An off-centre donor in a parabolic well and a perpendicular magnetic field

The confinement has ω_z = 0.1, and B = 3 lies along z. In effective atomic units and without spin, H = ½(p + A)² + 0.005(z − 2)² − 1/r, with A = (−1.5y, 1.5x, 0). Enclose E, the lowest level with L_z = m = −2, in the 3D continuum.

Bounds, including intermediate ones, are rounded outwards (lower ones down, upper ones up). Gaps and percentages come from the printed numbers.

In this sector H = H₀ − 1/r with H₀ = ½p² + 1.125ρ² + 0.005z² − 0.02z − 2.98, where ρ² = x² + y². Its transverse frequency is 1.5. Its spectrum in the sector starts at E₀ = 3·1.5 + 0.5·0.1 − 3 = 1.55.

Dropping the harmonic terms leaves the Coulomb level n = 3, so E ≥ −1/18 − 3. By the diamagnetic inequality, 0.285(p + A)² − 1/r ≥ −0.5/0.57. The rest of H is at least 0.6777, so E ≥ −0.1995. The tangent 1.125ρ² ≥ 2.923 − 1.89875/ρ² turns |m| = 2 into 0.45 and n into 1.45, so dropping the well in z, E ≥ −0.3149. Giving 0.075p² to the attraction puts its level n = 3 at −(1/18)/0.15. Then H₀ − 0.075p² starts at 4.55·√0.85 − 3 ≥ 1.1948. Together, E ≥ 0.8244. From above, the trial function r² e^(−λr) with nℓ = 3d has ⟨H⟩ = 0.5λ² − (1/3)λ − 2.98 + 13.51/λ², and λ = 2.4 gives E ≤ 1.4455.

To prove E ≥ ε, show that H − ε has no negative eigenvalue. For a share t of the kinetic energy, write H − ε = [t(p² + λ²)/2 − 1/r] + W. The bracket is diagonal in the Sturmians, which are Coulomb functions with the common exponent λ and ⟨1/r⟩ = 1. Its entries are tλn − 1, with n = radial nodes + ℓ + 1, so only the first few are negative. If W ≥ 0, then W ≥ WP(PWP)⁻¹PW for any projector P (Aronszajn), and with P on a few Sturmians that leaves a finite matrix. For one function φ, with w = ⟨s, Wφ⟩ on each Sturmian s, the determinant changes sign, so that one negative eigenvalue is lifted, if ⟨φ, Wφ⟩ + Σw²/(tλn − 1) < 0. Sturmians left out of a table have w = 0.

Take t = 0.123, λ = 2.5 and ε = 0.876. Then H₀ − 0.0615p² starts at 4.55·√0.877 − 3 ≥ 1.2609. That is at least ε + tλ²/2 = 1.260375, so W ≥ 0. For the single Sturmian φ with nℓ = 3d,
  Wφ = [6.5775/r − 6.981 + 1.125ρ² + 0.005z² − 0.02z]φ.
The table has each operator's element between s and φ at λ = 1. By scaling, w is their sum with the weights −6.981/2.5 = −2.7924, 1.125/2.5³ = 0.072, 0.005/2.5³ = 0.00032 and −0.02/2.5² = −0.0032, plus 6.5775 for s = φ.
s (nℓ) | overlap | ρ² | z² | z | w | tλn − 1 | w²/(tλn − 1)
3d | 3 | 36 | 6 | 0 | 0.7942 | −0.0775 | −8.139
4d | −√6/2 | −18√6 | −3√6 | 0 | 0.2431 | 0.23 | 0.2569
4f | 0 | 0 | 0 | 2√6 | −0.01568 | 0.23 | 0.0011
5d | 0 | 36√21/7 | 6√21/7 | 0 | 1.698 | 0.5375 | 5.364
5f | 0 | 0 | 0 | −√3 | 0.005543 | 0.5375 | 5.7e-5
5g | 0 | −30√7/7 | 30√7/7 | 0 | −0.8128 | 0.5375 | 1.229
6d | 0 | −9√14/7 | −3√14/14 | 0 | −0.3466 | 0.845 | 0.1422
6g | 0 | 3√70/7 | −3√70/7 | 0 | 0.2570 | 0.845 | 0.07816
The last column and ⟨φ, Wφ⟩ = 0.7942 add up to −0.27 < 0. That lifts the bracket's only negative entry, so E ≥ 0.876.

Now P takes all Sturmians with n ≤ N. The upper bound is Rayleigh–Ritz's in the same shells, with its own λ, and both are checked in interval arithmetic.
N | functions | λ | t | lower | upper | gap/binding | seconds, given λ
3 | 1 | 2.6 | 0.117 | 0.880 | 1.45 | 0.98 | 0.01
4 | 3 | 3.5 | 0.078 | 0.891 | 1.26 | 0.63 | 0.01
5 | 6 | 2.8 | 0.101 | 0.918 | 1.065 | 0.25 | 0.02
7 | 15 | 4 | 0.059 | 0.941 | 0.994 | 0.091 | 0.01
9 | 28 | 4 | 0.057 | 0.957 | 0.9763 | 0.033 | 0.01
12 | 55 | 3 | 0.085 | 0.9662 | 0.9708 | 0.0079 | 0.02
16 | 105 | 4 | 0.0564 | 0.96810 | 0.96872 | 0.0011 | 0.05
22 | 210 | 4 | 0.0564 | 0.968416 | 0.968446 | 5.2e-5 | 0.2
30 | 406 | 4 | 0.05641 | 0.96843317 | 0.96843372 | 9.5e-7 | 2
The binding energy obeys 0.58156628 ≤ E₀ − E ≤ 0.58156683, and relative gaps use its lower end. The earlier lower bounds fall short of the best upper one by 692% (free atom), 201% (diamagnetic inequality), 221% (tangent), 25% (shared kinetic energy) and 16% (one-function projection).

Keeping only the lowest angular momenta, at N = 22 and the same λ, with t searched afresh:
max ℓ | its weight in ψ at N = 30 (uncertified) | lower | upper
2 | 0.8175 | 0.900 | 1.16
3 | 0.0022 | 0.907 | 1.16
4 | 0.1369 | 0.946 | 1.021
5 | 0.0013 | 0.946 | 1.021
6 | 0.0310 | 0.9589 | 0.986

The best Ritz function's moments (uncertified), with the first trial's in brackets, are ⟨1/r⟩ ≈ 0.659 (0.800), ⟨ρ²⟩ ≈ 1.90 (2.08), ⟨z²⟩ ≈ 1.42 (0.347) and ⟨z⟩ ≈ 0.156 (0).

Other levels, bounded the same way:
sector | level | lower | upper | level − E ≥ | ≤
m = 0 | 1 | 0.35778 | 0.35779 | −0.61066 | −0.61064
m = −1 | 1 | 0.82078 | 0.82079 | −0.14766 | −0.14764
m = −3 | 1 | 1.04788 | 1.04790 | 0.07944 | 0.07947

The sector's lowest level of H + gz is concave in g, and its slope is the mean ⟨z⟩. So the chords between lower bounds at ±g and E ≤ 0.96843372 enclose that mean.
g | lower at g | lower at −g | mean ≥ | ≤
0.006 | 0.96922585 | 0.96735271 | 0.132 | 0.181
0.0006 | 0.96852529 | 0.96833764 | 0.1526 | 0.1602
0.00006 | 0.96844251 | 0.96842317 | 0.146 | 0.176